Two-sided bounds for a Dirac particle in the soft-core Coulomb potential

In the continuum in three dimensions (ħ = c = 1, unit mass), the radial Dirac equations are G′ + κG/r = (1 + E − V)F and F′ − κF/r = (1 − E + V)G, with V = −2/√(r² + 0.25). Bound the lowest level above −1 for κ = −1 (1s1/2), κ = −2 (2p3/2) and κ = 1 (2p1/2). Errors are relative to the binding energy 1 − E.

Bounds are rounded outwards (lower ones down, upper ones up). Errors come from the printed numbers.

Eliminating F shows that Q = ∫[(G′ + κG/r)²/(1 + E − V) + (1 − E + V)G²] dr vanishes on an eigenfunction. Its denominator is positive for E > −1, as V ≤ 0. Completing the square with any guess y(r) for −F/G gives Q ≥ ∫(1 + y²)(L − E)G² dr, where L = V + (1 − y² + y′ − 2κy/r)/(1 + y²). So E ≥ inf L. Since Q falls as E rises, any G with Q < 0 at a trial energy under 1 puts a level below it (Talman's minimax). Averages are taken in G². From a simple start, and with coefficients from convex optimization, each step adds the term that does best and can be rounded and proved in interval arithmetic, with near ties going to the shorter formula. A few of the others, picked by rank, are compared with it, using unrounded and uncertified optima. The tables give L at a few radii, the lower bound's error, and the time to round and prove it. Errors are measured from the middle of a validated node count's interval.

Take κ = −1 (1s1/2).
1. With y = 0.6, L = V + (0.64 + 1.2/r)/1.36 ≥ −0.63, tightest at r ≈ 0.59.
2. Adding r/√(1 + r²) removes 95% of the error. That gain would be 99.5% as large with r e^(−0.5r) and 43% with r/(0.2 + r). With y = 0.03 + 0.822r/√(1 + r²), y′ + 2y/r = 0.06/r + 0.822(3 + 2r²)/(1 + r²)^(3/2) and L ≥ −0.232, tightest at r ≈ 0.32 and 1.1.
3. Adding 1/(1 + r) removes 51% of the error. That gain would be 81% as large with r/(2 + r) and 15% with r/√(0.04 + r²). With y = 0.5 + 0.515r/√(1 + r²) − 0.5/(1 + r), y′ + 2y/r = 1/r + 0.515(3 + 2r²)/(1 + r²)^(3/2) − 0.5(2 + r)/(r(1 + r)²) and L ≥ −0.2221, tightest at r ≈ 0.38 and 1.1.
4. Adding e^(−10r) removes 75% of the error. That gain would be 98% as large with r/√(0.01 + r²) and 58% with r/(5 + r). With y = 1 + 0.193r/√(1 + r²) − 1.0338/(1 + r) + 0.036e^(−10r), y′ + 2y/r = 2/r + 0.193(3 + 2r²)/(1 + r²)^(3/2) − 1.0338(2 + r)/(r(1 + r)²) + 0.072(1/r − 5)e^(−10r) and L ≥ −0.2149, tightest at r ≈ 0.45 and 1.6.
A node count gives −0.21255 < E < −0.21254.
step | L(0.2) | L(0.5) | L(0.96) | L(1.7) | L(3) | error | time
1 | 1.17 | −0.59 | −0.46 | −0.14 | 0.11 | 34% | 20 ms
2 | −0.192 | −0.220 | −0.231 | −0.203 | −0.108 | 1.6% | 90 ms
3 | −0.1914 | −0.2187 | −0.2214 | −0.2067 | −0.1550 | 0.79% | 0.2 s
4 | −0.1988 | −0.2145 | −0.2119 | −0.2148 | −0.2090 | 0.19% | 0.4 s
G = r e^(−1.5r) has ⟨V⟩ ≈ −2.058268 and ⟨1.5²/(0.7948 − V)⟩ ≈ 0.853055, whose sum is below −1.2052, so E ≤ −0.2052 (0.61%). G = r e^(−1.56√(r² + 0.04)) has ⟨V⟩ ≈ −2.065658 and ⟨(1.56r/√(0.04 + r²))²/(0.7897 − V)⟩ ≈ 0.855235, whose sum is below −1.2103, so E ≤ −0.2103 (0.19%). The Schrödinger equation gives about −0.100, rest mass included, which these bounds exclude even without the node count.

Take κ = −2 (2p3/2).
1. With y = 0.5, L = V + (0.75 + 2/r)/1.25 ≥ 0.394, tightest at r ≈ 1.2.
2. Adding r/(0.04 + r²) removes 85% of the error. That gain would be 90% as large with 1/(0.5 + r). With y = 0.59 − 0.168r/(0.04 + r²), y′ + 4y/r = 2.36/r − 21(1 + 15r²)/(1 + 25r²)² and L ≥ 0.458, tightest at r ≈ 1.6.
3. Adding e^(−5r) removes 85% of the error. That gain would be 96% as large with r e^(−2r). With y = 0.602 − 0.1998r/(0.04 + r²) + 0.42e^(−5r), y′ + 4y/r = 2.408/r − 24.975(1 + 15r²)/(1 + 25r²)² + 0.42(4/r − 5)e^(−5r) and L ≥ 0.4674, tightest at r ≈ 1.9.
A node count gives 0.46899 < E < 0.46900.
step | L(0.5) | L(1.1) | L(2) | L(3.2) | L(5) | error | time
1 | 0.972 | 0.399 | 0.430 | 0.482 | 0.522 | 14% | 10 ms
2 | 0.595 | 0.468 | 0.460 | 0.468 | 0.474 | 2.1% | 0.2 s
3 | 0.4678 | 0.4697 | 0.4675 | 0.4686 | 0.4695 | 0.30% | 0.2 s
G = r² e^(−1.2r) has ⟨V⟩ ≈ −1.105760 and ⟨1.2²/(1.471 − V)⟩ ≈ 0.576745, whose sum is below −0.529, so E ≤ 0.471 (0.38%). G = r^1.85 e^(−1.13r) has ⟨V⟩ ≈ −1.118665 and ⟨(0.15/r + 1.13)²/(1.4703 − V)⟩ ≈ 0.588853, whose sum is below −0.5297, so E ≤ 0.4703 (0.25%).

Take κ = 1 (2p1/2).
1. With y = −0.58/r + 0.2, y′ − 2y/r = 1.74/r² − 0.4/r and L ≥ 0.121, tightest at r ≈ 1.1.
2. Adding e^(−0.5r) removes 99% of the error. That gain would be 99.5% as large with r e^(−0.2r). With y = −0.552/r + 0.5216 − 0.6143e^(−0.5r), y′ − 2y/r = 1.656/r² − 1.0432/r + 0.30715(4 + r)e^(−0.5r)/r and L ≥ 0.2601, tightest at r ≈ 0.43, 1.1 and 2.4.
3. Adding r/√(0.25 + r²) removes 40% of the error. That gain would be 81% as large with r/(0.04 + r²). With y = −0.57/r + 0.6 − 0.6026e^(−0.5r) − 0.07635r/√(0.25 + r²), y′ − 2y/r = 1.71/r² − 1.2/r + 0.3013(4 + r)e^(−0.5r)/r + 0.1527(1 + 8r²)/(1 + 4r²)^(3/2) and L ≥ 0.2606, tightest at r ≈ 0.26, 0.99 and 2.4.
A node count gives 0.261358 < E < 0.261359.
step | L(0.2) | L(0.66) | L(1.3) | L(2.3) | L(4) | error | time
1 | 0.533 | 0.273 | 0.130 | 0.299 | 0.507 | 19% | 0.1 s
2 | 0.2840 | 0.2612 | 0.2603 | 0.2602 | 0.2702 | 0.17% | 0.2 s
3 | 0.26075 | 0.26128 | 0.26099 | 0.26064 | 0.27067 | 0.10% | 0.3 s
G = r² e^(−1.6r) has ⟨V⟩ ≈ −1.408004 and ⟨(3/r − 1.6)²/(1.2668 − V)⟩ ≈ 0.674768, whose sum is below −0.7332, so E ≤ 0.2668 (0.74%). G = r^1.87 e^(−1.52r) has ⟨V⟩ ≈ −1.420272 and ⟨(2.87/r − 1.52)²/(1.2656 − V)⟩ ≈ 0.685863, whose sum is below −0.7344, so E ≤ 0.2656 (0.57%).

Without the node counts, the best bounds above put E(−2) − E(−1) between 0.6777 and 0.6852, and E(1) − E(−2) between −0.2097 and −0.2018, which fixes the sign of this spin–orbit splitting.